Which operators carry a lower bound: 5 electrons in 5 orbitals of HS···H···SiH₃ with H1 1.72 Å from S and 1.58 Å from Si

The reacting complex HS···H···SiH₃, with H1 1.72 Å from S and 1.58 Å from Si, in a straight line. Bond lengths in Å: Si–H6 1.46. We keep 5 electrons in 5 localized ROHF/cc-pVDZ orbitals of the doublet, and freeze the other 30. Filled in the mean field: 1 = σ(S–H1–Si), 2 = σ(Si–H6). Half filled: 3 = p(S) − sp(Si). Empty: 4 = σ*(Si–H6), 5 = σ*(H1–Si).

Let a_p and b_p remove an up and a down electron from orbital p, and E_pq = a_p†a_q + b_p†b_q. Then H = Σ h_pq E_pq + ½ Σ (pq|rs) (E_pq E_rs − δ_qr E_ps) is defined by these rounded integrals, with h_pq = h_qp and (pq|rs) = (qp|rs) = (rs|pq). Any others are set to zero. That can drop small repulsion integrals, apart from their mean field, which we add to h. With that and the rounding, this H is only a model of the active space. Energies are in millihartree.
h11 = −1938, h22 = −1830, h33 = −1321, h44 = −1174, h55 = −1237, h12 = −51, h13 = 106, h14 = −42, h15 = −117, h23 = 18, h25 = 67, h34 = 36, h35 = −101, h45 = 58
(11|11) = 534, (11|22) = 246, (11|33) = 338, (11|44) = 265, (11|55) = 470, (22|22) = 590, (22|33) = 181, (22|44) = 484, (22|55) = 278, (33|33) = 390, (33|44) = 190, (33|55) = 297, (44|44) = 449, (44|55) = 290, (55|55) = 453
(13|13) = 72, (14|14) = 11, (15|15) = 109, (24|24) = 109, (25|25) = 14, (35|35) = 41, (45|45) = 18
(11|13) = −52, (11|15) = 119, (11|23) = −16, (11|24) = 33, (11|25) = −28, (11|45) = −12, (22|13) = −51, (22|14) = 25, (22|15) = −25, (22|23) = 23, (22|24) = −84, (22|34) = −24, (22|35) = 51, (22|45) = −30, (33|13) = 49, (33|15) = 28, (33|23) = −16, (33|24) = 17, (33|25) = −11, (33|35) = −51, (44|13) = −55, (44|14) = 13, (44|15) = −22, (44|23) = 17, (44|24) = −61, (44|34) = −14, (44|35) = 51, (44|45) = −15, (55|13) = −54, (55|15) = 99, (55|23) = −9, (55|24) = 35, (55|25) = −22, (55|35) = 11
(12|13) = −8, (12|24) = 8, (13|24) = −11, (13|35) = −40, (14|34) = −8, (14|45) = −11, (15|35) = −24, (23|24) = −13, (24|25) = −14, (24|34) = 11, (24|35) = 8, (24|45) = 10, (25|45) = 10, (34|45) = 10

E₀ is the lowest energy of this finite-basis H for 5 electrons with total spin 1/2. ⟨H⟩ is linear in the moments γ_pq = ⟨E_pq⟩ and Γ(pq|rs) = ⟨E_pq E_rs⟩ − δ_qr γ_ps, the spin-free one- and two-electron reduced density matrices (RDMs). As H is real, we can take the state to be real, with γ_pq = γ_qp and Γ(pq|rs) = Γ(rs|pq) = Γ(qp|sr). Minimizing ⟨H⟩ over all values of the moments that meet a chosen set of necessary conditions is a semidefinite program, and gives a lower bound (the variational 2-RDM method, or bootstrap).

Our operators are the excitations E_pq, the triplet excitations M_pq = √6 b_p†a_q, the singlet pairs S_pq = b_q a_p + b_p a_q, the triplet pairs T_pq = √6 a_q a_p, the hole pairs S† and T†, and c_p = √2 a_p and c†. The square roots only clear fractions. Averaging a state over all directions of its spin leaves γ and Γ unchanged, so we always do so, for trial states too. Then γ and Γ determine the averages of our operators' products. Normal ordering gives
⟨M_pq†M_rs⟩ = 3δ_pr γ_qs − Γ(qp|rs) − 2Γ(qs|rp)
⟨S_pq†S_rs⟩ = Γ(pr|qs) + Γ(ps|qr)
For holes, add 2δ_pq w_rs + 2δ_rs w_pq − δ_ps w_rq − δ_rq w_ps to each Γ(pq|rs), where w = δ − γ.

The N-representability conditions that we impose are:
- Sum rules, two for the number of electrons and one for the total spin: R = Σ γ_pp − 5, R_pq = Σ_r Γ(pq|rr) − 4γ_pq and V = Σ Γ(pq|qp) + 4 are zero.
- Box bounds: 0 ≤ γ_pp ≤ 2, 0 ≤ Γ(pp|qq) ≤ 4, and any other γ is within ±1 and Γ within ±2.
- ⟨A†A⟩ ≥ 0 for each single operator A above.
- The square O†O has ⟨O†O⟩ ≥ 0 for every real combination O of the operators in a chosen basis, so that their moment matrix ⟨A†B⟩ is positive semidefinite. It has a block for each type of operator, and the constant 1 counts as type E. Complete blocks give the P (S, T), Q (S†, T†) and G (E, M) conditions.

This H is small enough to diagonalize, so we do that first. To make a trial state, we take the main kets of the exact lowest state, and optimize and round their amplitudes. This trial state, which we don't normalize, gives an upper bound. In its kets, pq creates the singlet pair a_p†b_q† + a_q†b_p†, pp creates a_p†b_p†, and a lone p creates a_p†.
ψ = 200|11 22 3⟩ − 17|11 44 3⟩ − 17|22 55 3⟩ + 13|13 22 5⟩ + 6|15 22 3⟩ − 5|22 55 1⟩ + 3|11 22 5⟩ − 3|11 33 4⟩ + 2|11 44 2⟩ + 2|11 45 3⟩ − 2|24 33 1⟩ − |11 55 3⟩ − |13 44 5⟩ + |44 55 3⟩
Its energy is U ≈ −5806.892, and its correlation energy, counted from its first ket, is 24. The orbitals hold 1.98, 1.98, 1.00, 0.02 and 0.02 electrons. By the gap we mean U minus the lower bound, and by a gain or loss a rise or fall of the lower bound. We also use E₀ to judge our progress and decide when to stop.

We start with all 111 operators in the basis. The bound is then −5810.05, and the gap is 3.16. Adding the T1 and T2 conditions as well, ⟨O†O + OO†⟩ ≥ 0 for every cubic O, would leave 0.528. The question is which of our operators the bound needs, if we let the gap grow to a limit of about 18. Choices are made before rounding, and ties or very near ties are broken arbitrarily. Gains, losses and computed bounds follow from the rounded gaps, so a very small gain or loss shows as zero. Moments, matrix entries, weights and other diagnostics are each rounded from unrounded values, so they can disagree in the last digits, or show as zero when small. Numbers are computed in floating point unless they are called proved. Proved bounds are rounded outwards, and the windows between them come from the printed numbers, as do percentages. By the minimizer we mean the optimal moments, taken near their analytic centre if they aren't unique.

Leaving aside the smallest blocks:
block | operators | gap without it | gap with no other block
E | 26 | 18.94 | 42.5
M | 25 | 8.81 | 640
S | 15 | 5.49 | 2121
S† | 15 | 8.47 | 1870
T | 10 | 3.17 | 6697
T† | 10 | 3.16 | 6215

The dual solution is a certificate: it writes ⟨H⟩ as the bound plus nonnegative terms, such as weighted squares. A term's slack is its value in ψ, so the slacks add up to the gap and show where the bound, or ψ, falls short. In a tight certificate, an operator's square can therefore have a large weight only if the operator nearly annihilates ψ. A certificate's split into squares isn't unique, so squares that we quote in different places can come from different splits.

These are some of the certificate's main squares:
weight | operator | slack
249 | E24 − 0.18 E22 − 0.17 E44 + 0.25 + … | 0.22
225 | E22 + 0.95 E44 + 0.41 E35 − 2.22 + … | 0.45
181 | M15 − 0.1 M11 − 0.09 M51 − 0.08 M35 + … | 0.38
108 | E11 + 0.99 E55 − 0.5 E13 − 2 + … | 0.18
77 | S22† − 0.29 S24† + 0.13 S23† + 0.09 S44† + … | 0.20
74 | S44 − 0.19 S45 − 0.18 S24 + 0.11 S55 + … | 0.29
42 | S13† + 0.6 S33† + 0.22 S11† − 0.16 S24† + … | 0.11
10 | S34 + 0.81 S24 + 0.67 S55 + 0.57 S35 + … | 0.10
7.7 | M24 − 0.43 M25 − 0.23 M21 + 0.15 M14 + … | 0.06
The sum E22 + E44 counts the electrons in σ(Si–H6) and σ*(Si–H6) together, and that number fluctuates much less than its parts: its variance is 0.00061 in ψ, against 0.030 for E22 alone.
The sum E22 + E44 counts the electrons in σ(Si–H6) and σ*(Si–H6) together, and that number fluctuates much less than its parts: its variance is 0.00061 in ψ, against 0.029 for E44 alone.
To see why M15 and M51 go together, note that M15|22 55 3⟩ = −M51|11 22 3⟩. These kets have amplitudes −17 and 200 in ψ, so they cancel in M15 − 0.085 M51. Its square averages to 0.014 in ψ, against 0.057 for M15 alone.

Losses from leaving out sum rules instead: the R_pp → 0.00; the other R_pq → 0.00; the spin rules → 0.42; all but R → 0.50.

We first remove the whole of blocks T, T†, c and c†, which leaves a gap of 3.17. We then try removing each operator in turn, and drop E33, M31, M32, M41, M43, S12, S14† and S25†, which add little. That leaves a gap of 3.25. From here we remove one operator at a time. Removing an operator is like adding an infinite ε to its diagonal entry in the moment matrix. As ε grows, the bound falls at the rate Z, the operator's diagonal entry in the certificate's Gram matrix. But Z shrinks as other operators take over, at first over the range r = −Z/(dZ/dε). So Zr is a rough guide to the loss. It is usually too low, and far too low if the others can't take over fully. One extra solve gives Z and r for every operator, from the interior-point solver's Hessian on the central path at a barrier weight of gap/200. The first time, we try every removal by solving again. After that we try the four with the least Zr, five at random, and those that lost least when last tried. We take the one that loses least, and the tables show it with a random sample of the others that we tried.

Next we remove these, with the gap after each: M52 → 3.27; M14 → 3.30; M25 → 3.33; S14 → 3.35.

With 69 operators left, the gap is 3.35. We try 11 removals, and show 9.
operator | Z | r | Zr | loss
E41 | 0.024 | 1.4 | 0.034 | 0.05
E45 | 3.1 | 0.015 | 0.047 | 0.08
E54 | 10 | 0.017 | 0.17 | 0.44
M23 | 0.87 | 0.042 | 0.037 | 0.13
M24 | 10 | 0.0072 | 0.072 | 0.11
M42 | 0.093 | 0.62 | 0.058 | 0.07
M54 | 2.0 | 0.038 | 0.076 | 0.15
S15 | 132 | 0.0041 | 0.54 | 0.41
S24† | 18 | 0.0027 | 0.049 | 0.08
We remove E41, which moves an electron from σ(S–H1–Si) to σ*(Si–H6).

Next we remove these, with the gap after each: S25 → 3.44; M45 → 3.50; M34 → 3.56; M13 → 3.62; E43 → 3.69.

With 63 operators left, the gap is 3.69. We try 13 removals, and show 6.
operator | Z | r | Zr | loss
E52 | 0.10 | 1.3 | 0.13 | 0.24
E54 | 7.7 | 0.016 | 0.12 | 0.56
M24 | 6.4 | 0.011 | 0.070 | 0.15
M35 | 2.6 | 0.036 | 0.094 | 0.27
M42 | 0.060 | 0.91 | 0.055 | 0.07
S35† | 0.51 | 0.31 | 0.16 | 0.30
We remove M42, which moves an electron from σ(Si–H6) to σ*(Si–H6) and flips its spin.
The new minimizer has Γ(55|55) = 0.023 (0.015 in ψ) and Γ(25|54) = −0.006 (0.000 in ψ; coefficient 20 in ⟨H⟩, counting every term with this moment). For A = M24, B = M55, C = M35 and D = M42,
⟨A†A⟩ = 3γ44 − 2Γ(22|44) − Γ(24|42) = 0.0589
⟨A†B⟩ = −Γ(24|55) − 2Γ(25|54) = 0.0132, ⟨B†B⟩ = 3γ55 − 3Γ(55|55) = 0.0066
⟨A†C⟩ = −2Γ(23|54) − Γ(24|53) = −0.002, ⟨B†C⟩ = −3Γ(35|55) = 0.003, ⟨C†C⟩ = 3γ55 − 2Γ(33|55) − Γ(35|53) = 0.03
⟨A†D⟩ = −3Γ(24|24) = 0.543, ⟨B†D⟩ = −Γ(24|55) − 2Γ(25|54) = 0.013, ⟨C†D⟩ = −Γ(24|35) − 2Γ(25|34) = 0.08, ⟨D†D⟩ = 3γ22 − 2Γ(22|44) − Γ(24|42) = 5.94
So O = A − B + 0.3C − 0.1D has ⟨O†O⟩ = −0.013, against 0.030 in ψ.

Next we remove M24, which leaves a gap of 3.85.

With 61 operators left, the gap is 3.85. We try 13 removals, and show 9.
operator | Z | r | Zr | loss
M11 | 5.7 | 0.021 | 0.12 | 0.31
M12 | 1.6 | 0.051 | 0.082 | 0.14
M21 | 1.9 | 0.045 | 0.086 | 0.16
M23 | 1.3 | 0.048 | 0.062 | 0.21
S33 | 8.1 | 0.0084 | 0.068 | 1.02
S45 | 8.2 | 0.0081 | 0.066 | 0.10
S12† | 11 | 0.016 | 0.18 | 0.31
S15† | 98 | 0.0037 | 0.36 | 0.24
S35† | 0.58 | 0.31 | 0.18 | 0.30
We remove S45, which takes a singlet pair from σ*(Si–H6) and σ*(H1–Si).
The new minimizer has Γ(34|55) = −0.011 (0.000 in ψ; coefficient 0 in ⟨H⟩) and Γ(45|54) = −0.007 (0.000 in ψ; coefficient 18 in ⟨H⟩). For A = S35, B = S45 and C = S13,
⟨A†A⟩ = Γ(33|55) + Γ(35|53) = 0.022
⟨A†B⟩ = Γ(34|55) + Γ(35|54) = −0.013, ⟨B†B⟩ = Γ(44|55) + Γ(45|54) = 0.005
⟨A†C⟩ = Γ(13|35) + Γ(15|33) = 0.13, ⟨B†C⟩ = Γ(14|35) + Γ(15|34) = 0.00, ⟨C†C⟩ = Γ(11|33) + Γ(13|31) = 0.99
So O = A + B − 0.1C has ⟨O†O⟩ = −0.015, against 0.0061 in ψ.

Next we remove M12, which leaves a gap of 4.09.

With 59 operators left, the gap is 4.09. We try 11 removals, and show 7.
operator | Z | r | Zr | loss
E23 | 7.7 | 0.0078 | 0.060 | 0.28
M11 | 10 | 0.029 | 0.29 | 0.43
M21 | 1.4 | 0.047 | 0.066 | 0.07
M23 | 1.1 | 0.047 | 0.052 | 0.18
S33 | 9.1 | 0.0075 | 0.068 | 1.06
S23† | 16 | 0.011 | 0.18 | 0.32
S35† | 0.67 | 0.29 | 0.19 | 0.27
We remove M21, which moves an electron from σ(S–H1–Si) to σ(Si–H6) and flips its spin.
The new minimizer has Γ(11|12) = 0.010 (0.000 in ψ; coefficient 0 in ⟨H⟩). For A = M11 and B = M21,
⟨A†A⟩ = 3γ11 − 3Γ(11|11) = 0.011
⟨A†B⟩ = −3Γ(11|12) = −0.030, ⟨B†B⟩ = 3γ11 − 2Γ(11|22) − Γ(12|21) = 0.045
So O = A + 0.6B has ⟨O†O⟩ = −0.0088, against 0.038 in ψ.

With 58 operators left, the gap is 4.16. We try 11 removals, and show 8.
operator | Z | r | Zr | loss
E23 | 8.1 | 0.0075 | 0.061 | 0.30
E32 | 0.12 | 0.72 | 0.086 | 0.18
M23 | 1.2 | 0.046 | 0.055 | 0.20
M35 | 1.9 | 0.035 | 0.067 | 0.19
M51 | 1.3 | 6.6 | 8.6 | 3.24
S34 | 11 | 0.0091 | 0.10 | 0.17
S55 | 14 | 0.018 | 0.25 | 1.28
S11† | 21 | 0.017 | 0.36 | 5.98
We remove S34, which takes a singlet pair from p(S) − sp(Si) and σ*(Si–H6). That makes the constant matter more: its loss rises from 1.12 to 3.57.
The new minimizer has Γ(35|45) = −0.0049 (0.000 in ψ; coefficient 0 in ⟨H⟩), Γ(34|43) = −0.018 (−0.008 in ψ; coefficient 0 in ⟨H⟩), Γ(11|11) = 1.97, Γ(13|14) = −0.014, Γ(15|15) = −0.186, Γ(33|44) = 0.018 and Γ(55|55) = 0.025. For O = S34 + 0.6 S55 + 0.06 S11,
⟨O†O⟩ = [Γ(33|44) + Γ(34|43)] + 0.72Γ(55|55) + 0.0072Γ(11|11) + 2.4Γ(35|45) + 0.24Γ(13|14) + 0.144Γ(15|15) = 0.0000 + 0.0180 + 0.0142 − 0.0118 − 0.0034 − 0.0268 = −0.0098, against 0.0087 in ψ.

With 57 operators left, the gap is 4.33. We try 11 removals, and show 6.
operator | Z | r | Zr | loss
E23 | 9.4 | 0.010 | 0.094 | 0.85
M23 | 1.3 | 0.040 | 0.052 | 0.17
M35 | 2.0 | 0.031 | 0.062 | 0.15
S11 | 0.20 | 1.2 | 0.24 | 0.73
S24† | 25 | 0.0070 | 0.18 | 0.26
S44† | 0.93 | 1.4 | 1.3 | 1.79
We remove M35, which moves an electron from σ*(H1–Si) to p(S) − sp(Si) and flips its spin.
The new minimizer has Γ(22|35) = 0.061 (0.034 in ψ; coefficient 102 in ⟨H⟩) and Γ(25|52) = −0.018 (−0.022 in ψ; coefficient 14 in ⟨H⟩). For A = M22, B = M55, C = M35 and D = M54,
⟨A†A⟩ = 3γ22 − 3Γ(22|22) = 0.00244
⟨A†B⟩ = −Γ(22|55) − 2Γ(25|52) = −0.00113, ⟨B†B⟩ = 3γ55 − 3Γ(55|55) = 0.0053
⟨A†C⟩ = −Γ(22|35) − 2Γ(23|52) = −0.00653, ⟨B†C⟩ = −3Γ(35|55) = 0.0009, ⟨C†C⟩ = 3γ55 − 2Γ(33|55) − Γ(35|53) = 0.0279
⟨A†D⟩ = −Γ(22|45) − 2Γ(24|52) = 0.0019, ⟨B†D⟩ = 3γ45 − 3Γ(45|55) = 0.0069, ⟨C†D⟩ = −3Γ(35|45) = 0.0144, ⟨D†D⟩ = 3γ44 − 2Γ(44|55) − Γ(45|54) = 0.044
So O = A + 0.4B + 0.3C − 0.2D has ⟨O†O⟩ = −0.00064, against 0.0076 in ψ.

Next we remove these, with the gap after each: M23 → 4.61; E32 → 4.75; S24 → 4.93; S15† → 5.11; S35 → 5.28.

With 51 operators left, the gap is 5.28. We try 10 removals, and show 8.
operator | Z | r | Zr | loss
E13 | 57 | 0.022 | 1.3 | 24.18
E23 | 15 | 0.010 | 0.15 | 11.87
E25 | 28 | 0.034 | 1.0 | 18.10
E42 | 2.4 | 1.0 | 2.4 | 4.16
M54 | 1.5 | 0.085 | 0.13 | 0.58
S15 | 107 | 0.0042 | 0.45 | 0.31
S24† | 20 | 0.0061 | 0.12 | 0.26
S55† | 0.34 | 1.2 | 0.41 | 1.18
We remove S24†, which puts a singlet pair into σ(Si–H6) and σ*(Si–H6). That makes E22 matter more: its loss rises from 208.3 to 656.
The new minimizer has Γ(14|22) = −0.05 (0.00 in ψ; coefficient 50 in ⟨H⟩). For A = S24† and B = S12†,
⟨A†A⟩ = 2 − γ22 − γ44 + Γ(22|44) + Γ(24|42) = 0.002
⟨A†B⟩ = −γ14 + Γ(12|24) + Γ(14|22) = −0.017, ⟨B†B⟩ = 2 − γ11 − γ22 + Γ(11|22) + Γ(12|21) = 0.011
So O = A + 0.8B has ⟨O†O⟩ = −0.018, against 0.0011 in ψ.

With 50 operators left, the gap is 5.54. We try 11 removals, and show 7.
operator | Z | r | Zr | loss
E23 | 16 | 0.011 | 0.18 | 157.5
E34 | 28 | 0.036 | 1.0 | 207.8
M15 | 129 | 0.087 | 11 | 3.06
M54 | 1.4 | 0.061 | 0.085 | 0.47
S12† | 7.9 | 0.018 | 0.14 | 0.16
S35† | 0.48 | 0.35 | 0.17 | 0.27
S44† | 0.91 | 1.6 | 1.5 | 2.25
We remove S12†, which puts a singlet pair into σ(S–H1–Si) and σ(Si–H6).
The new minimizer has γ13 = 0.023 (0.004 in ψ; coefficient 212 in ⟨H⟩) and Γ(12|31) = 0.015 (0.001 in ψ; coefficient −16 in ⟨H⟩). For A = S12†, B = S13† and C = S33†,
⟨A†A⟩ = 2 − γ11 − γ22 + Γ(11|22) + Γ(12|21) = 0.008
⟨A†B⟩ = −γ23 + Γ(11|23) + Γ(12|31) = 0.021, ⟨B†B⟩ = 2 − γ11 − γ33 + Γ(11|33) + Γ(13|31) = 0.020
⟨A†C⟩ = 2Γ(13|23) = 0.012, ⟨B†C⟩ = −2γ13 + 2Γ(13|33) = −0.010, ⟨C†C⟩ = 4 − 4γ33 + 2Γ(33|33) = 0.008
So O = A − 0.8B − 0.8C has ⟨O†O⟩ = −0.040, against 0.0047 in ψ.

Next we remove these, with the gap after each: S23† → 5.80; S35† → 6.02; S15 → 6.25; E52 → 6.67.

With 45 operators left, the gap is 6.67. We try 11 removals, and show 9.
operator | Z | r | Zr | loss
E13 | 92 | 0.082 | 7.5 | 81.9
M11 | 10 | 0.029 | 0.29 | 0.55
M22 | 22 | 0.010 | 0.22 | 0.47
M54 | 1.4 | 0.072 | 0.10 | 0.50
S11 | 0.22 | 1.1 | 0.24 | 0.69
S33 | 3.2 | 0.073 | 0.23 | 1.37
S11† | 18 | 0.034 | 0.61 | 7.90
S13† | 19 | 0.040 | 0.76 | 0.52
S44† | 1.0 | 1.9 | 1.9 | 2.88
We remove M22, which flips the spin in σ(Si–H6).
The new minimizer has γ22 = 1.972 (1.985 in ψ), Γ(22|55) = 0.024 (0.044 in ψ), Γ(55|55) = 0.026 (0.015 in ψ), γ55 = 0.029, Γ(22|22) = 1.972 and Γ(25|52) = −0.023. For O = M22 − 0.8 M55,
⟨O†O⟩ = [3γ22 − 3Γ(22|22)] + 0.64[3γ55 − 3Γ(55|55)] + 1.6[Γ(22|55) + 2Γ(25|52)] = 0.000 + 0.006 − 0.035 = −0.029, against 0.014 in ψ.

Next we remove these, with the gap after each: M54 → 7.61; M44 → 7.85; M55 → 8.27.

With 41 operators left, the gap is 8.27. We try 10 removals, and show 5.
operator | Z | r | Zr | loss
E12 | 28 | 0.22 | 6.2 | 27.1
M11 | 6.8 | 0.014 | 0.10 | 0.11
M51 | 1.0 | 3.8 | 3.8 | 3.83
M53 | 0.12 | 2.8 | 0.34 | 0.71
S13 | 0.31 | 1.1 | 0.34 | 1.18
We remove M11, which flips the spin in σ(S–H1–Si). That makes E11 matter more: its loss rises from 235.1 to 495.
The new minimizer has γ15 = 0.001 (−0.004 in ψ; coefficient −234 in ⟨H⟩) and γ11 = 1.970 (1.979 in ψ). For A = M11, B = M15, C = M33 and D = M51,
⟨A†A⟩ = 3γ11 − 3Γ(11|11) = 0
⟨A†B⟩ = 3γ15 − 3Γ(11|15) = 0.0176, ⟨B†B⟩ = 3γ55 − 2Γ(11|55) − Γ(15|51) = 0.086
⟨A†C⟩ = −Γ(11|33) − 2Γ(13|31) = −0.008, ⟨B†C⟩ = −2Γ(13|35) − Γ(15|33) = −0.288, ⟨C†C⟩ = 3γ33 − 3Γ(33|33) = 2.96
⟨A†D⟩ = −3Γ(11|15) = 0.014, ⟨B†D⟩ = −3Γ(15|15) = 0.594, ⟨C†D⟩ = −2Γ(13|35) − Γ(15|33) = −0.29, ⟨D†D⟩ = 3γ11 − 2Γ(11|55) − Γ(15|51) = 5.90
So O = A − 0.9B − 0.1C + 0.1D has ⟨O†O⟩ = −0.022, against 0.036 in ψ.

Next we remove these, with the gap after each: M53 → 9.07; S13† → 9.71; S55† → 10.84; M33 → 13.27.

With 36 operators left, the gap is 13.27. We try 11 removals, and show 7.
operator | Z | r | Zr | loss
E21 | 26 | 0.090 | 2.3 | 27.5
E34 | 43 | 0.020 | 0.86 | 259.4
E45 | 24 | 0.017 | 0.41 | 127.8
E54 | 44 | 0.022 | 1.0 | 112.8
M15 | 35 | 0.076 | 2.7 | 0.94
S11 | 0.90 | 1.4 | 1.3 | 2.51
S33 | 2.5 | 0.12 | 0.30 | 2.53
We remove M15, which moves an electron from σ*(H1–Si) to σ(S–H1–Si) and flips its spin.
The new minimizer has Γ(15|15) = −0.25 (−0.17 in ψ; coefficient 109 in ⟨H⟩), Γ(11|55) = 0.029 (0.008 in ψ), γ11 = 1.98, γ55 = 0.032 and Γ(15|51) = 0.004. For O = M15 − 0.1 M51,
⟨O†O⟩ = [3γ55 − 2Γ(11|55) − Γ(15|51)] + 0.01[3γ11 − 2Γ(11|55) − Γ(15|51)] + 0.6Γ(15|15) = 0.034 + 0.059 − 0.150 = −0.057, against 0.016 in ψ.

Next we remove M51, which leaves a gap of 14.21.

With 34 operators left, the gap is 14.21. We try 10 removals, and show 7.
operator | Z | r | Zr | loss
E24 | 186 | 0.066 | 12 | 300
E45 | 20 | 0.019 | 0.38 | 127.6
E54 | 39 | 0.020 | 0.78 | 112.8
S23 | 0.40 | 2.3 | 0.92 | 2.07
S33 | 2.1 | 0.083 | 0.17 | 2.40
S22† | 51 | 0.10 | 5.1 | 5.94
S44† | 0.87 | 1.9 | 1.7 | 2.35
We remove S23, which takes a singlet pair from σ(Si–H6) and p(S) − sp(Si).
The new minimizer has Γ(24|34) = −0.24 (−0.01 in ψ; coefficient 22 in ⟨H⟩), Γ(22|33) = 1.96, Γ(23|32) = −0.99 and Γ(44|44) = 0.03. For O = S44 + 0.4 S23,
⟨O†O⟩ = 2Γ(44|44) + 0.16[Γ(22|33) + Γ(23|32)] + 1.6Γ(24|34) = 0.060 + 0.155 − 0.384 = −0.169, against 0.17 in ψ.

Every removal that we try now would take the gap past our limit, so we stop. A check of all the removals shows that the cheapest, of S45†, would raise it to 18.47. We end with these 33 operators, for which the bound is −5823.17 and the gap is 16.28:
Block E: all but E32, E33, E41, E43 and E52
Block S: S11, S13, S22, S33, S44, S55
Block S†: S11†, S22†, S33†, S34†, S44†, S45†

Losses don't add. Two operators that can stand in for each other lose more together than the sum, and two that need each other lose less. We try a random 40 of the 352 pairs that share an orbital or a block. These are the three that lose most relative to the sum, the two that lose least, and three more at random:
A | B | without A | without B | without both
E11 | E31 | 823 | 9.29 | 832
E13 | E31 | 181.7 | 9.29 | 744
E14 | E23 | 296 | 345 | 642
E22 | E44 | 1567 | 1205 | 1668
E24 | E42 | 298 | 49.4 | 1412
E31 | S33 | 9.29 | 2.42 | 10.35
E54 | S55 | 113.0 | 37.3 | 186.0
S33† | S45† | 5.92 | 2.19 | 8.03

The sum-of-squares certificate for the conditions that we chose, rounded to rational numbers and verified in exact arithmetic, proves E₀ ≥ −5823.18. These are some of its main squares:
weight | operator | slack
273 | E22 + 0.91 E44 + 0.36 E55 − 2.53 + … | 0.9
182 | E15 + 0.51 E11 + 0.43 E55 − 1 + … | 0.9
180 | E24 + 0.29 E55 + 0.24 E11 − 0.5 + … | 1.1
113 | S55 + 0.13 S11 + 0.08 S44 + 0.07 S33 + … | 1.1
109 | E13 − 0.48 E11 − 0.41 E55 + 0.92 + … | 1.2
68 | S22† + 0.15 S11† + 0.12 S44† − 0.07 S34† + … | 0.9
The sum E11 + E55 counts the electrons in σ(S–H1–Si) and σ*(H1–Si) together, and that number fluctuates much less than its parts: its variance is 0.0013 in ψ, against 0.035 for E11 alone.

With the trial state, we have proved −5823.18 ≤ E₀ ≤ −5806.89, a window of 16.29, or 68% of ψ's correlation energy. Our earlier diagonalization gave E₀ ≈ −5807.31, so the lower bound is off by 15.87 and the upper by 0.42.